A quantum dot of 17 unit cubes in two layers

Layer 1:
· A B C
D E F G
H I J ·
K L · ·

Layer 2:
· · · ·
· M · ·
N O · ·
P Q · ·

Layers are stacked along z, with x to the right and y up the page. Bound the lowest eigenvalue λ of the continuum −∇² in the union of A to Q, with ψ = 0 on its surface. Then bound the probabilities of some well-occupied cubes.

Bounds, including those on probabilities, are rounded outwards (lower ones down, upper ones up). Gaps and the probabilities' ranges come from the printed bounds.

Enlarging the dot lowers λ, so the enclosing 4×4×2 box gives λ ≥ π²(1/16 + 1/16 + 1/4) ≥ 3.701. The ball of the same volume 17, with a radius just under 1.5951, lies lower too (Faber–Krahn), so λ ≥ π²/1.5951² ≥ 3.879. Along a wall-to-wall chord of length ℓ, the kinetic energy is at least π²/ℓ² per unit probability. Summed over the axis-parallel chords through a point, 1/ℓ² is 1/16 + 1/16 + 1/4 = 3/8 in E; 1/16 + 1/9 + 1/4 = 61/144 in I; 1/9 + 1/9 + 1/4 = 17/36 in H; 1/16 + 1/4 + 1/4 = 9/16 in L; 1/9 + 1/4 + 1/4 = 11/18 in K, O and Q; 1/4 + 1/4 + 1/4 = 3/4 in N and P; and no less in A, B, C, D, F, G, J and M. So λ ≥ 3π²/8 ≥ 3.701.

A plane section, which costs at least its own lowest level (certified separately), can replace two of the chords. Each cube then pays for its section and for the chord normal to it.

normal | sections and their lower bounds | a cheapest cube | λ ≥
x | AEILMOQ 3.49; DHKNP 4.69; BFJ 10.96; CG 12.33 | E: 3.49 + π²/16 | 4.10
y | HIJNO 4.69; KLPQ 4.93; DEFGM 8.03; ABC 10.96 | I: 4.69 + π²/16 | 5.30
z | ABCDEFGHIJKL 2.07; MNOPQ 4.69 | E: 2.07 + π²/4 | 4.53

The inscribed 2×2×2 box HIKLNOPQ gives λ ≤ 3π²/4 ≤ 7.403. A better trial state mixes the normalized ground states of three boxes, each extended by zero: u₁ on HIKLNOPQ (2×2×2, level 7.403), u₂ on DEFHIJ (3×2×1, level 13.44) and u₃ on EILMOQ (1×3×2, level 13.44). Where they overlap, (∫uᵢuⱼ, ∫∇uᵢ·∇uⱼ) is (0.154, 0.170) for u₁u₂; (0.486, 2.94) for u₁u₃; (0.348, 1.63) for u₂u₃. These are rounded to the safe side, and ψ = 10u₁ + 2u₂ + u₃ has ∫ψ² ≥ 122.272 and ∫|∇ψ|² ≤ 879.62, so λ ≤ 7.194.

Hersch's method gives each shared face its own number p, and adds p∫ψ² over that face to the energy on one side and −p∫ψ² on the other, which changes nothing in total. Each cube then separates into intervals with these Robin coefficients at their ends (∞ at walls), and λ is at least the lowest cube's level. The table gives each interval's two coefficients and its ground state, with rounded constants and coordinates measured within the cube, and adds up the exact levels, each rounded down.

cube | x ends: ground state | y | z | level ≥
A | (∞, 1.2): sin(2.09x) | (−2.8, ∞): sinh(2.78(1−y)) | (∞, ∞): sin(πz) | 4.37 − 7.72 + 9.86 = 6.51
B | (−1.2, 1.6): sinh(1.16(1−x) + 0.92) | (−1.6, ∞): sinh(1.43(1−y)) | (∞, ∞): sin(πz) | −1.36 − 2.04 + 9.86 = 6.46
C | (−1.6, ∞): sinh(1.43(1−x)) | (−1.4, ∞): sinh(1.14(1−y)) | (∞, ∞): sin(πz) | −2.04 − 1.31 + 9.86 = 6.51
D | (∞, −1.3): sinh(0.978x) | (−1.7, ∞): sinh(1.55(1−y)) | (∞, ∞): sin(πz) | −0.96 − 2.42 + 9.86 = 6.48
E | (1.3, 1.8): cos(1.55x − 0.70) | (−1, 2.8): sinh(0.797(1−y) + 0.29) | (∞, 1.4): sin(2.15z) | 2.41 − 0.64 + 4.61 = 6.38
F | (−1.8, 2.8): sinh(1.78(1−x) + 0.75) | (−0.7, 1.6): sinh(0.412(1−y) + 0.26) | (∞, ∞): sin(πz) | −3.16 − 0.17 + 9.86 = 6.53
G | (−2.8, ∞): sinh(2.78(1−x)) | (∞, 1.4): sin(2.15y) | (∞, ∞): sin(πz) | −7.72 + 4.61 + 9.86 = 6.75
H | (∞, −0.3): sin(1.35x) | (0.4, 1.7): cos(1.25y − 0.31) | (∞, 0.3): sin(1.74z) | 1.82 + 1.55 + 3.03 = 6.40
I | (0.3, 2.7): sin(1.33(1−x) + 0.46) | (0.6, 1): cos(1.18y − 0.47) | (∞, 0.4): sin(1.79z) | 1.77 + 1.38 + 3.20 = 6.35
J | (−2.7, ∞): sinh(2.67(1−x)) | (∞, 0.7): sin(1.92y) | (∞, ∞): sin(πz) | −7.16 + 3.68 + 9.86 = 6.38
K | (∞, −0.1): sin(1.50x) | (∞, −0.4): sin(1.26y) | (∞, 0): sin(πz/2) | 2.26 + 1.59 + 2.46 = 6.31
L | (0.1, ∞): sin(1.63(1−x)) | (∞, −0.6): sin(1.05y) | (∞, 0.1): sin(1.63z) | 2.66 + 1.10 + 2.66 = 6.42
M | (∞, ∞): sin(πx) | (−1.6, ∞): sinh(1.43(1−y)) | (−1.4, ∞): sinh(1.14(1−z)) | 9.86 − 2.04 − 1.31 = 6.51
N | (∞, −0.5): sin(1.17x) | (0.4, ∞): sin(1.79(1−y)) | (−0.3, ∞): sin(1.35(1−z)) | 1.35 + 3.20 + 1.82 = 6.37
O | (0.5, ∞): sin(1.84(1−x)) | (0.4, 1.6): cos(1.23y − 0.31) | (−0.4, ∞): sin(1.26(1−z)) | 3.37 + 1.51 + 1.59 = 6.47
P | (∞, −0.1): sin(1.50x) | (∞, −0.4): sin(1.26y) | (0, ∞): cos(πz/2) | 2.26 + 1.59 + 2.46 = 6.31
Q | (0.1, ∞): sin(1.63(1−x)) | (∞, −0.4): sin(1.26y) | (−0.1, ∞): sin(1.50(1−z)) | 2.66 + 1.59 + 2.26 = 6.51

Hence λ ≥ 6.31, set by K and P, which beats the planes' 5.30. Subdividing tightens this. Each row below uses the optimal p on its grid for the lower bound, and Rayleigh–Ritz with piecewise triquadratic functions for the upper one. Graded parts grow as 1:3:5 from both ends.

parts per side | numbers p | functions | lower | upper | gap/upper | time
1 | 26 | 55 | 6.41 | 6.90 | 7.1% | 10 ms
2 equal | 308 | 727 | 6.54 | 6.81 | 4.0% | 60 ms
4 equal | 2864 | 7183 | 6.65 | 6.78 | 1.9% | 0.7 s
4 graded | 2864 | 7183 | 6.684 | 6.767 | 1.2% | 0.8 s
6 graded | 10116 | 25895 | 6.719 | 6.762 | 0.64% | 8.1 s

Add a potential ±v where the ground state has probability P. As a trial state it gives λ(±v) ≤ λ ± vP, so with λ ≤ 6.762, Hersch's lower bounds on λ(+v) and λ(−v) confine P.

place | v | λ(+v) ≥ | λ(−v) ≥ | proved range of P | best trial state
I | 2 | 7.050 | 6.208 | 14.4% to 27.7% | 20.3%
O | 2 | 6.950 | 6.347 | 9.4% to 20.8% | 14.7%
H | 2 | 6.927 | 6.372 | 8.2% to 19.5% | 13.8%